Quantum free energy of scalar vibrations on the medial martini lattice at T = 1/4

The infinite medial martini lattice has sites A to F in each cell (r₁,r₂). The bonds are A–B, A–C, A–E(1,−1), A–F(0,−1), B–C, B–D, B–E, C–D, C–F, D–E, D–F, E–F(−1,0) and their translates, where a bare letter means cell 0. Each site has one displacement u, with mass 1 and a pinning energy (1/2)u². Bonds have energy ½κ(u − u′)², with κ = 1 on every bond. With ħ and Boltzmann's constant 1, bound W, the excess of the quantum over the classical free energy per mode.

Bounds are rounded outwards (lower ones down, upper ones up), and the gaps between them come from the printed numbers.

W is the mean of g = T ln(sinh y/y), y = 2√x, over the eigenvalues x = ω² of D, the matrix of force constants. As a sum of T ln(1 + x/ν²) over Matsubara frequencies ν, g(x) has derivatives of alternating sign. The largest absolute row sum of D is 9, so x ≤ 9, and pinning gives x ≥ 1.

Summing the squares in a row of Dᵏ gives the diagonal of D²ᵏ.
At A, E and F, D²: 5² + 4×1² = 29; D⁴: 29² + 4×9² + 2² + 6×1² = 1175; D⁶: 181² + 2×68² + 2×67² + 26² + 4×13² + 2×12² + 2×2² + 8×1² = 52643.
At B, C and D, D²: 5² + 4×1² = 29; D⁴: 29² + 2×9² + 2×8² + 2² + 4×1² = 1139; D⁶: 179² + 2×68² + 2×54² + 26² + 4×13² + 2×2² + 8×1² = 48489.

For k = 0, 1, …, the moments mₖ = ⟨xᵏ⟩ begin 1, 5, 29, 180, 1157, 7595, 50566, 340093. The means of (9 − x)xᵏ begin 4, 16, 81, 463, 2818, 17789. Those of (x − 1)xᵏ begin 4, 24, 151, 977, 6438, 42971, and with both factors 12, 65, 382, 2355.

A Gauss, Radau or Lobatto rule replaces the spectrum by a few weighted nodes with the same moments up to order K, fixing none, one or both ends of x's range as nodes. The others are the roots of a polynomial that is orthogonal under the weight which vanishes at those ends. The rule integrates a Hermite interpolant of g, whose remainder has one sign, so rules with a node at 1 give lower bounds and the others upper bounds.
K = 1: Lobatto gives (1/2) g(1) + (1/2) g(9) ≈ 0.074 + 0.439, so W ≥ 0.513.
   Gauss gives g(5), so W ≤ 0.571.
K = 2: Radau gives (1/5) g(1) + (4/5) g(6) ≈ 0.0298 + 0.5233, so W ≥ 0.5531.
   Radau gives (4/5) g(4) + (1/5) g(9) ≈ 0.3840 + 0.1758, so W ≤ 0.5598.
K = 3: Lobatto gives (17/106) g(1) + 0.75823 g(65/12) + (7/86) g(9) ≈ 0.0239 + 0.4594 + 0.0715, so W ≥ 0.5548.
   Gauss, from the roots of 4x² − 35x + 59, gives 0.350863 g((35 − √281)/8) + 0.64914 g((35 + √281)/8) ≈ 0.10693 + 0.44911, so W ≤ 0.5561.
K = 4: Radau, from the roots of 28x² − 284x + 647, gives (39/391) g(1) + 0.346594 g((71 − 16√2)/14) + 0.553662 g((71 + 16√2)/14) ≈ 0.014842 + 0.148238 + 0.392498, so W ≥ 0.55557.
   Radau, from the roots of 68x² − 556x + 847, gives 0.29899 g(2.0248) + 0.67214 g(6.1517) + (39/1351) g(9) ≈ 0.082484 + 0.447950 + 0.025368, so W ≤ 0.55581.
K = 5: Lobatto, from the roots of 359x² − 3430x + 7151, gives 0.085876 g(1) + 0.3049532 g(3.073625) + 0.59767335 g(6.4806921) + 0.0114972 g(9) ≈ 0.0127788 + 0.1187585 + 0.4139926 + 0.0101034, so W ≥ 0.555633.
   Gauss, from the roots of 39x³ − 505x² + 1913x − 1940, gives 0.204005 g(1.62078) + 0.32976 g(4.4853) + 0.4662334 g(6.842673) ≈ 0.046528 + 0.173025 + 0.336130, so W ≤ 0.555683.
K = 6: Radau, from the roots of 493x³ − 6915x² + 29571x − 36800, gives 0.0542085 g(1) + 0.2021344 g(2.194140) + 0.3199535 g(4.926047) + 0.4237036 g(6.906182) ≈ 0.0080665 + 0.0596631 + 0.1803928 + 0.3075445, so W ≥ 0.555666.
   Radau, from the roots of 2803x³ − 35005x² + 126941x − 123360, gives 0.1883562 g(1.556834) + 0.3020129 g(4.198543) + 0.50637231 g(6.7330284) + 0.0032586 g(9) ≈ 0.0414863 + 0.1505633 + 0.3607622 + 0.0028636, so W ≤ 0.555676.

Gaps are relative to the last row's midpoint, W ≈ 0.556.
K | W ≥ | W ≤ | gap/W
6 | 0.5556669 | 0.5556754 | 0.0015%
7 | 0.5556688 | 0.5556709 | 0.00038%
8 | 0.55567023 | 0.55567058 | 6.3×10⁻⁵%
These rules and 20 exact moments took 0.09 s. The Wigner–Kirkwood series begins 5/6 − 29/45 + 64/63 − 9256/4725 ≈ −0.7542, with growing terms from the second on. At K = 8, knowing only x ≤ 18 gives W ≤ 0.55567069, and having no ceiling W ≤ 0.55567084, which multiply the gap by 1.3 and 1.7. A floor of 0 in place of 1 gives W ≥ 0.55566998, which multiplies it by 1.7.

Doubling the mass of every D changes the moments to 1, 55/12, 605/24, 7237/48, 90497/96, …, and K = 8 then gives 0.51707328 ≤ W′ ≤ 0.51707395. The reduced isotopic partition-function ratio r per D has ln r = 6(W − W′)/T, so 0.926310 ≤ ln r ≤ 0.926336, where Bigeleisen and Mayer's first-order formula gives 1.67.